Weighted cluster bounds for the t–J model on the square lattice at n = 5/6

Spin-½ electrons move on an infinite two-dimensional lattice, and the operators c are projected so that no site is doubly occupied. The bond vectors, in the lattice basis, are (1,0), (0,1). Each site has four bonds.

  H = Σ_bonds [−t T_ij + J(S_i·S_j − (1/4) n_i n_j)],

with T_ij = Σ_σ (c†_iσ c_jσ + h.c.), n_i = n_i↑ + n_i↓ and S_i the spin at i. Here t = 1 and J = 2. There are n = 5/6 electrons per site, and e is the ground-state energy per site. How well do clusters of 2 to 10 sites bound e from below?

Bounds are rounded outwards (lower ones down, upper ones up), and a tiny safety margin can shift even round values. Unless stated otherwise, gaps and percentages come from the printed numbers.

Single bonds. First write H as a sum of two-site operators h.
  2 per cell: h = −T_12 + 2 S_1·S_2 − 0.5 n_1 n_2. With N = 0 to 2 electrons the lowest levels are 0, −1 and −2.
A bond holds N = 5/3 on average, and the cheapest mixture has N = 1 and 2, with weights 1/3 and 2/3, so e ≥ 2 × [1/3 × (−1) + 2/3 × (−2)] ≥ −3.3334.

Upper bounds come from trial states. Uncorrelated sites, filled at random, have energy −25/36. A Fermi sea with one fixed spin direction on each site in a quadrupled cell (a net spin of 0.07 per site, densities that differ by up to 0.38 on equivalent sites) gives e ≤ −1.4259. Separate strips holding 7/8 of the bonds, in matrix-product states of bond dimension 120, give e ≤ −1.8921. Large domains of trial states with densities 1/2 and 1 give e ≤ −1.9108. A gap is the distance from a lower bound to −1.9108, relative to the energy −25/36 + 1.9108 ≈ 1.2164 gained over the uncorrelated sites.

Anderson's clusters. Averaging a ground state over the lattice's symmetries keeps its energy and gives equivalent terms equal means. So if a cluster operator h has the same total coefficient, for each type of term, as one cell of H − μ Σ n_i, then e − (5/6)μ = ⟨h⟩, which is at least the lowest level λ of h over all sectors of particle number and Sᶻ. Each bound has its own best μ, and a cluster's means refer to a mixture of the lowest states of h with the right density. The table gives the lower bound on e when each total is shared equally, and when the shares are optimized. Sites are named by position, so 10 is the site at (1,0).
row | sites | shape | bonds | largest sector | equal weights | optimized | gap | seconds
(a) | 00 01 10 | path | 2 | 6 | −2.8661 | −2.8334 | 76% | <0.1
(b) | 00 01 10 11 | 4-ring | 4 | 12 | −2.6667 | −2.6667 | 62% | <0.1
(c) | 00 01 02 11 | star | 3 | 12 | −2.4970 | −2.4445 | 44% | <0.1
(d) | 00 01 02 10 11 | 4-ring, one dangling site | 5 | 30 | −2.5892 | −2.3828 | 39% | <0.1
(e) | 01 10 11 12 21 | star | 4 | 30 | −2.3120 | −2.2501 | 28% | <0.1
(f) | 00 01 02 10 11 12 | two 4-rings | 7 | 90 | −2.4413 | −2.3417 | 35% | <0.1
(g) | 01 02 10 11 12 21 | 4-ring, two dangling sites | 6 | 90 | −2.4268 | −2.2333 | 27% | 0.1
(h) | 00 01 02 10 11 12 21 | two 4-rings, one dangling site | 8 | 210 | −2.4618 | −2.2140 | 25% | 0.3
(i) | 00 01 02 10 11 12 20 21 | three 4-rings | 10 | 560 | −2.3409 | −2.2064 | 24% | 0.5
(j) | 01 02 10 11 12 13 21 22 | two 4-rings, two dangling sites | 9 | 560 | −2.4179 | −2.1906 | 23% | 0.4
(k) | 00 01 02 10 11 12 20 21 22 | four 4-rings | 12 | 1680 | −2.3035 | −2.1886 | 23% | 0.6
(l) | 01 02 03 10 11 12 13 21 22 | three 4-rings, one dangling site | 11 | 1680 | −2.3816 | −2.1757 | 22% | 3
(m) | 01 02 03 10 11 12 13 21 22 23 | four 4-rings, one dangling site | 13 | 4200 | −2.3310 | −2.1598 | 20% | 7
(n) | 01 02 10 11 12 13 20 21 22 31 | three 4-rings, two dangling sites | 12 | 4200 | −2.3774 | −2.1538 | 20% | 5
With equal weights (d), (f), (g), (h), (i), (j), (l), (m) and (n) each lose to some smaller cluster. Optimized, (e) with 5 sites beats every equal-weight row. At equal size, optimized (c) beats (b), (e) beats (d), (g) beats (f), (j) beats (i), (l) beats (k) and (n) beats (m) despite having fewer bonds.

Number the sites as listed, from 1. Row (a) has bonds 12 13. Its optimized weights, at μ = −1, round to
  h = −2(T_12 + T_13)/2 + 4(S_1·S_2 + S_1·S_3)/2 − (n_1 n_2 + n_1 n_3)/2 + n_1.
With 0, 1, 2, … electrons the lowest levels are about 0.00, −1.00, −2.000, −2.000. The proved minimum gives e ≥ −2.0001 − 1 × 5/6 ≥ −2.8335. Keeping more decimals of the minimum gives −2.8334.

Row (e) has bonds 13 23 34 35. Its optimized weights, at μ = −1.5, round to
  h = −2(T_13 + T_23 + T_34 + T_35)/4 + 4(S_1·S_3 + S_2·S_3 + S_3·S_4 + S_3·S_5)/4 − (n_1 n_3 + n_2 n_3 + n_3 n_4 + n_3 n_5)/4 + 1.5 n_3.
The levels are about 0.00, −0.50, −1.000, −1.000, −1.000, −1.000. The proved minimum gives e ≥ −1.0001 − 1.5 × 5/6 = −2.2501.

Row (g) has bonds 12 14 25 34 45 46. Its optimized weights, at μ = −1.61, round to
  h = −0.57(T_12 + T_25)/2 − 0.85(T_14 + T_45)/2 − 0.58(T_34 + T_46)/2 + 0.08(S_1·S_2 + S_2·S_5)/2 + 1.98(S_1·S_4 + S_4·S_5)/2 + 1.94(S_3·S_4 + S_4·S_6)/2 − 0.86(n_1 n_2 + n_2 n_5)/2 − 0.3(n_1 n_4 + n_4 n_5)/2 + 0.16(n_3 n_4 + n_4 n_6)/2 + 0.47(n_1 + n_5)/2 + 0.41 n_2 − 0.07(n_3 + n_6)/2 + 0.8 n_4.
The levels are about 0.00, −0.42, −0.847, −0.893, −0.893, −0.889, −0.891. The proved minimum gives e ≥ −0.8932 − 1.61 × 5/6 ≥ −2.2349. A separate certificate, not shown, has less rounded coefficients, and its own minimum over all particle numbers gives −2.2333.

Row (k) has bonds 12 14 23 25 36 45 47 56 58 69 78 89. In its certificate, at μ = −1.82, h is the sum over rows of the coefficient times the average of the operators.
operators | equal share | mean at equal shares (uncertified) | optimized coefficient, rounded
T_ij, total −2:
  T_12, T_14, T_23, T_36, T_47, T_69, T_78, T_89 | 2/3 | 0.25 | −0.78
  T_25, T_45, T_56, T_58 | 1/3 | 0.11 | −1.22
S_i·S_j, total 4:
  S_1·S_2, S_1·S_4, S_2·S_3, S_3·S_6, S_4·S_7, S_6·S_9, S_7·S_8, S_8·S_9 | 2/3 | −0.30 | 0.67
  S_2·S_5, S_4·S_5, S_5·S_6, S_5·S_8 | 1/3 | −0.28 | 3.33
n_i n_j, total −1:
  n_1 n_2, n_1 n_4, n_2 n_3, n_3 n_6, n_4 n_7, n_6 n_9, n_7 n_8, n_8 n_9 | 2/3 | 0.67 | −0.56
  n_2 n_5, n_4 n_5, n_5 n_6, n_5 n_8 | 1/3 | 0.80 | −0.44
n_i, total 1.82:
  n_1, n_3, n_7, n_9 | 4/9 | 0.77 | 0.34
  n_2, n_4, n_6, n_8 | 4/9 | 0.88 | 0.7
  n_5 | 1/9 | 0.90 | 0.78
The levels are about 0.00, −0.28, −0.59, −0.62, −0.657, −0.655, −0.672, −0.636, −0.671, −0.672. The proved minimum gives e ≥ −0.6723 − 1.82 × 5/6 ≥ −2.1890. A separate certificate with less rounded coefficients gives −2.1886. Equal weights let ⟨T_12⟩ exceed ⟨T_25⟩ by 0.14, and the optimum brings both to about 0.20.

Reweighting (k) gains 0.1149, or 29% of its gap at equal weights. By the unrounded bounds of separate runs, reweighting only T_ij gives 21% of that gain, only n_i gives 20%, only n_i n_j gives 15% and only S_i·S_j gives 5%. Reweighting all but T_ij gives 86%, all but n_i gives 93%, all but n_i n_j gives over 99% and all but S_i·S_j gives 26%.

The gap 0.2778 of (k) splits among the terms of H by the difference of their uncertified means:
term | coefficient per site | mean in the bound | in the best trial state | part of the gap
T_ij | −2 | 0.2014 | 0.1281 | 0.147
S_i·S_j | 4 | −0.2700 | −0.2288 | 0.165
n_i n_j | −1 | 0.7058 | 0.7394 | −0.034

Result: −2.1538 ≤ e ≤ −1.9108, a gap of 20%. The lower bound comes from row (n), by a separate certificate that is not shown. The best single-domain mean-field energy found, −1.4259, is too high by 0.4849 to 0.7279.